One electron on the bare nuclei of C₃H₅NO₂ (SMILES C/C=C\[N+](=O)[O-])

The 11 nuclei of C₃H₅NO₂ are fixed by this idealized Z-matrix, in bohr and degrees:
C1
C2 C1 2.85
C3 C2 2.55 C1 130
N4 C3 2.75 C2 124 C1 5
O5 N4 2.35 C3 115 C2 −165
O6 N4 2.35 C3 120 C2 20
H7 C1 2.05 C2 110 C3 −90
H8 C1 2.05 C2 113 C3 30
H9 C1 2.05 C2 109 C3 150
H10 C2 2.05 C1 114 H7 90
H11 C3 2.05 C2 126 C1 −175
One nonrelativistic electron in ℝ³ has H = −½Δ − Σ Zᵢ/rᵢ in atomic units. We enclose the deepest levels of this ion, C₃H₅NO₂⁴⁵⁺.

Bounds are rounded outwards (lower ones down, upper ones up). Percentages come from the printed numbers.

Near a nucleus Z, the other 10 attract by Φ + U₁ + U₂ + …, where the multipole Uₗ has the angular mean square (Mₗrˡ)²/(2l+1), so M₁ is the field. Its 1s level should be near e = −Z²/2 − Φ. Distances are shown rounded, but all sums use them unrounded.
N4: Φ = 6/5.92 + 6/4.68 + 6/2.75 + 2×8/2.35 + 1/6.62 + 1/5.54 + 1/7.75 + 1/6.47 + 1/3.95 ≈ 12.154, so e ≈ −36.654. The fields, 1.4 from O5, 1.4 from O6, 0.79 from C3, 0.27 from C2 and 6 more, combine to M₁ = 0.244; M₂ = 0.876 and M₃ = 0.499.
O5: Φ = 6/8.19 + 6/6.67 + 6/4.31 + 7/2.35 + 8/4.16 + 1/8.96 + 1/7.69 + 1/9.92 + 1/8.21 + 1/4.48 ≈ 8.613, so e ≈ −40.613. The fields, 1.3 from N4, 0.46 from O6, 0.32 from C3, 0.14 from C2 and 6 more, combine to M₁ = 2.22; M₂ = 0.681 and M₃ = 0.246.
O6: Φ = 6/5.51 + 6/5.40 + 6/4.42 + 7/2.35 + 8/4.16 + 1/5.72 + 1/4.72 + 1/7.49 + 1/7.40 + 1/6.05 ≈ 9.278, so e ≈ −41.278. The fields, 1.3 from N4, 0.46 from O5, 0.31 from C3, 0.21 from C2 and 6 more, combine to M₁ = 2.11; M₂ = 0.635 and M₃ = 0.243.

Cutting space into disjoint balls and their exterior, with Neumann conditions, lowers every level. For a nucleus alone in a ball of radius d, the slopes of hydrogen's regular s and p solutions at Zd give floors, in units of Z²: O (d = 0.7) has its first two levels above −0.503×64 and −0.181×64; N (d = 0.8) has its first two levels above −0.503×49 and −0.181×49; C (d = 0.7) has no level under −0.522×36; H (d = 0.6) has no level under −2.557. In C3's ball the others attract by at most Σ Z/(distance − 0.7) ≈ 6/4.20 + 6/1.85 + 7/2.05 + 8/3.61 + 8/3.72 + 1/5.17 + 1/4.68 + 1/5.68 + 1/3.21 + 1/1.35, which rounds up to 14.1. The exterior's potential is harmonic, so it is lowest on some ball's surface. For each ball, here are that attraction, the floors under its first two levels, and the floor under the potential on its surface.
ball | others | first | second | surface
C1 | 11.0 | −29.8 | – | −19.6
C2 | 12.8 | −31.6 | – | −21.4
C3 | 14.1 | −32.9 | – | −22.7
N4 | 17.2 | −41.9 | −26.1 | −26.0
O5 | 10.8 | −43.0 | −22.4 | −22.3
O6 | 11.7 | −43.9 | −23.3 | −23.2
H11 (the worst H) | 13.2 | −15.8 | – | −14.9
So at most 3 levels lie under ρ = −32.9, set by C3's first level, and the ground energy is at least −43.9, against −1058 for the united atom. The balls tried give no ρ a full hartree above the 1s levels of C, so those aren't enclosed.

With that count, Temple's lower bound lies about σ²/(−32.9 − e) under the energy of a trial function with variance σ². A plain 1s has σ² ≈ M₁²/Z² + 9M₂²/2Z⁴ + 45M₃²/Z⁶. The factor 1 + Σ Uₗ(1/(lZ²) + r/((l+1)Z)), over l ≤ L, cancels those multipoles and gains about 9M₁²/4Z⁴ + 15M₂²/2Z⁶ + 525M₃²/8Z⁸.
N4: σ² ≈ 0.244²/49 + 0.876²/534 + 0.499²/2614 ≈ 0.0027, and with every remainder bounded it is at most 0.0029, costing 0.0029/3.75 = 0.00077. Polarizing gains 5.6×10⁻⁵ + 4.9×10⁻⁵ + 2.8×10⁻⁶, and leaves σ² ≤ 0.0016, 0.00012, 6.0×10⁻⁶ for L = 1, 2, 3.
O5: σ² ≈ 2.22²/64 + 0.681²/910 + 0.246²/5825 ≈ 0.078, and with every remainder bounded it is at most 0.078, costing 0.078/7.71 = 0.010. Polarizing gains 0.0027 + 1.3×10⁻⁵ + 2.4×10⁻⁷, and leaves σ² ≤ 0.00080, 7.6×10⁻⁵, 6.0×10⁻⁵ for L = 1, 2, 3.
O6: σ² ≈ 2.11²/64 + 0.635²/910 + 0.243²/5825 ≈ 0.070, and with every remainder bounded it is at most 0.071, costing 0.071/8.38 = 0.0085. Polarizing gains 0.0024 + 1.2×10⁻⁵ + 2.3×10⁻⁷, and leaves σ² ≤ 0.00068, 6.4×10⁻⁵, 4.9×10⁻⁵ for L = 1, 2, 3.

Lehmann's method treats the 3 functions together: if (H−λ)(H−ρ) is negative on the span of m of them, m levels lie between λ and ρ. Terms between sites are bounded by Cauchy–Schwarz. This and Ritz's upper bounds take 0.3 s of interval arithmetic. The table has each level's enclosure without polarization, its widths before rounding as L grows, and the best enclosure.
level | near | L=0 | widths at L=1, 2, 3 | best | width/Φ
1 | O6 | [−41.2866, −41.2781] | 8×10⁻⁵, 7×10⁻⁶, 5×10⁻⁶ | [−41.280627, −41.280621] | 6×10⁻⁵%
2 | O5 | [−40.623, −40.612] | 0.0001, 9×10⁻⁶, 7×10⁻⁶ | [−40.615508, −40.615501] | 8×10⁻⁵%
3 | N4 | [−36.65429, −36.65353] | 0.0004, 3×10⁻⁵, 2×10⁻⁶ | [−36.653645, −36.653642] | 2×10⁻⁵%

The O levels spread over at least 0.665, from O6 up to O5. To more digits O5's e is in [−40.6127604, −40.6127603], so level 2 lies between 0.00274 and 0.00275 below it. The balls' −43.9 was 6.3% too low.